The best shape of cluster for the spinless model with two repulsions on the square lattice with diagonal bonds at n = 1/2

Spinless fermions move on an infinite two-dimensional lattice. The bond vectors, in the lattice basis, are of three types:
  α (sides): (1,0), (0,1), with t = 1, V = 3
  β (diagonals): (1,1), (1,−1), with t = −0.2, V = 0.6
  γ (farther pairs): (2,0), (0,2), with t = 0, V = 1.5
Each site has twelve bonds.

  H = Σ_bonds [−t T_ij + V q_i q_j],

with T_ij = c†_i c_j + h.c. and q_i = n_i − ½. There are n = 1/2 fermions per site, and e is the ground-state energy per site.

Which of these clusters of five sites gives the highest lower bound on e? Sites are named by position, so 10 is the site at (1,0).
  (a) 02 04 10 11 31
  (b) 02 04 10 12 23
  (c) 02 03 11 20 23
  (d) 00 02 11 21 30
  (e) 02 10 12 13 32
  (f) 01 02 10 21 30
  (g) 01 02 10 11 21
  (h) 00 01 02 10 11
  (i) 01 10 11 12 21

Bounds are rounded outwards (lower ones down, upper ones up), and a tiny safety margin can shift even round values. Gaps come from the printed numbers.

Averaging a ground state over the lattice's symmetries keeps its energy and gives equivalent terms equal means. So if a cluster operator h has the same total coefficient, for each type of term, as one cell of H − μ Σ q_i, then e = ⟨h⟩, which is at least the lowest level λ of h over all sectors of particle number. Each bound has its own best μ, and a cluster's means refer to a mixture of the lowest states of h with the right density. A cell has two α bonds, two β bonds and two γ bonds, so with the sites numbered as listed, equal weights are:
cluster | bonds | shape | weight of a bond (α, β, γ) | of a site
(a) | α 34, β 14, γ 12 45 | tree | 2, 2, 1 | 1/5
(b) | α 14, β 45, γ 12 34 | tree | 2, 2, 1 | 1/5
(c) | α 12, β 13 34, γ 25 | path | 2, 1, 2 | 1/5
(d) | α 34, β 13 23 45, γ 12 | triangle, two dangling sites | 2, 2/3, 2 | 1/5
(e) | α 13 34, β 14, γ 23 35 | triangle, two dangling sites | 1, 2, 1 | 1/5
(f) | α 12, β 13 34 45, γ 14 35 | two triangles, one dangling site | 2, 2/3, 1 | 1/5
(g) | α 12 14 34 45, β 13 24 35, γ 15 | five triangles | 1/2, 2/3, 2 | 1/5
(h) | α 12 14 23 25 45, β 15 24 35, γ 13 | seven triangles | 2/5, 2/3, 2 | 1/5
(i) | α 13 23 34 35, β 12 14 25 45, γ 15 24 | complete graph | 1/2, 1/2, 1 | 1/5

Upper bounds come from trial states. Uncorrelated sites, filled at random, have energy 0. A Hartree–Fock state in a tripled cell (densities that differ by up to 0.55 on equivalent sites) gives e ≤ −1.1231. Separate strips holding 13/18 of the bonds, in matrix-product states of bond dimension 20, give e ≤ −1.1063. A gap is the distance from a lower bound to −1.1231, relative to the energy 1.1231 gained over the uncorrelated sites.

Each bound is at its best μ. N lists the particle numbers in one optimal mixture, with uncertified probabilities.
cluster | equal weights | optimized weights | gap | N | seconds
(a) | −4.0037 | −3.7794 | 237% | 1 (0.13), 2 (0.37), 3 (0.37), 4 (0.13) | <0.1
(b) | −3.7825 | −3.7794 | 237% | 2 (0.496), 3 (0.496), others (0.008) | <0.1
(c) | −4.0016 | −3.7852 | 237% | 2 (0.50), 3 (0.50) | <0.1
(d) | −4.2575 | −4.2547 | 279% | 2 (0.50), 3 (0.50) | <0.1
(e) | −2.6111 | −2.6048 | 132% | 1 (0.50), 4 (0.50) | <0.1
(f) | −3.9748 | −3.6632 | 226% | 1 (0.06), 2 (0.44), 3 (0.44), 4 (0.06) | <0.1
(g) | −2.3337 | −1.9071 | 70% | 2 (0.50), 3 (0.50) | <0.1
(h) | −2.0268 | −1.6997 | 51% | 2 (0.50), 3 (0.50) | <0.1
(i) | −1.7574 | −1.7570 | 56% | 2 (0.50), 3 (0.50) | <0.1

Cluster (h) is best after optimization, while with equal weights (i) is best. More bonds do not settle it: (i) has 10, against 9 in (h). Reweighting helps (g) most, by 0.4266.

The weights of (d), at μ = 0, round to
  h = −2 T_34 + 0.29(T_13 + T_23)/2 + 0.11 T_45 + 6 q_3 q_4 + 1.22(q_1 q_3 + q_2 q_3)/2 − 0.02 q_4 q_5 + 3 q_1 q_2.
With 0, 1, 2, … fermions the lowest levels are about 2.55, −2.78, −4.255, −4.255, −2.78, 2.55. The proved minimum gives e ≥ −4.2547.

The weights of (i), at μ = 0.896, round to
  h = −2(T_13 + T_23 + T_34 + T_35)/4 + 0.4(T_12 + T_14 + T_25 + T_45)/4 + 6(q_1 q_3 + q_2 q_3 + q_3 q_4 + q_3 q_5)/4 + 1.2(q_1 q_2 + q_1 q_4 + q_2 q_5 + q_4 q_5)/4 + 3(q_1 q_5 + q_2 q_4)/2 − 0.765(q_1 + q_2 + q_4 + q_5)/4 − 0.131 q_3.
The levels are about 3.00, −0.67, −1.757, −1.757, −1.37, 2.10. The proved minimum gives e ≥ −1.7570.

For (h), at μ = −0.75, h is the sum over rows of the coefficient times the average of the operators.
operators | equal share | mean at equal shares (uncertified) | optimized coefficient, rounded
T_ij on α bonds, total −2:
  T_12 | 1/5 | 0.20 | −0.44
  T_14 | 1/5 | 0.34 | −0.7
  T_23 | 1/5 | 0.15 | 0
  T_25 | 1/5 | 0.77 | −0.45
  T_45 | 1/5 | 0.33 | −0.41
T_ij on β bonds, total 0.4:
  T_15 | 1/3 | −0.07 | 0.21
  T_24 | 1/3 | −0.02 | 0.19
  T_35 | 1/3 | −0.18 | 0
q_i q_j on α bonds, total 6:
  q_1 q_2 | 1/5 | −0.11 | 2.88
  q_1 q_4 | 1/5 | −0.21 | 0.03
  q_2 q_3 | 1/5 | 0.10 | 2.45
  q_2 q_5 | 1/5 | −0.20 | 0.34
  q_4 q_5 | 1/5 | −0.12 | 0.3
q_i q_j on β bonds, total 1.2:
  q_1 q_5 | 1/3 | 0.09 | 0.7
  q_2 q_4 | 1/3 | 0.09 | 0.36
  q_3 q_5 | 1/3 | −0.11 | 0.14
q_i, total 0.75:
  q_1 | 1/5 | 0.03 | 0.19
  q_2 | 1/5 | −0.03 | 0.2
  q_3 | 1/5 | −0.05 | −0.02
  q_4 | 1/5 | −0.04 | 0.19
  q_5 | 1/5 | 0.09 | 0.19
The terms that leave no choice add 3 q_1 q_3.
The levels are about 2.17, −1.33, −1.703, −1.712, −1.11, 2.92. The proved minimum gives e ≥ −1.7117. A separate certificate, not shown, has less rounded coefficients, and its own minimum over all particle numbers gives −1.6997. Equal weights let ⟨T_25⟩ exceed ⟨T_23⟩ by 0.62, and the optimum brings both to about 0.46.

The gap 0.5766 of (h) splits among the terms of H by the difference of their uncertified means:
term | coefficient per site | mean in the bound | in the best trial state | part of the gap
T_ij on α bonds | −2 | 0.4604 | 0.3247 | 0.2714
T_ij on β bonds | 0.4 | −0.0590 | −0.0513 | 0.0031
q_i q_j on α bonds | 6 | −0.0614 | −0.0607 | 0.0042
q_i q_j on β bonds | 1.2 | −0.0227 | 0.0108 | 0.0402
q_i q_j on γ bonds | 3 | −0.1200 | −0.0341 | 0.2577

Two shapes can share H, each adding its own λ. Pairing (h) with (i) gives −1.6860, and pairing it with (a), (b), (c), (d), (e), (f) or (g) gains nothing at this precision.

Result: −1.6860 ≤ e ≤ −1.1231, a gap of 50%. The lower bound comes from pairing (h) with (i), by a separate certificate that is not shown.

With V tripled, the optimized bounds become (a) −8.2418, (b) −8.2418, (c) −8.2448, (d) −8.7520, (e) −6.1179, (f) −7.5369, (g) −3.4518, (h) −3.2432 and (i) −3.2501, so the lead is unchanged.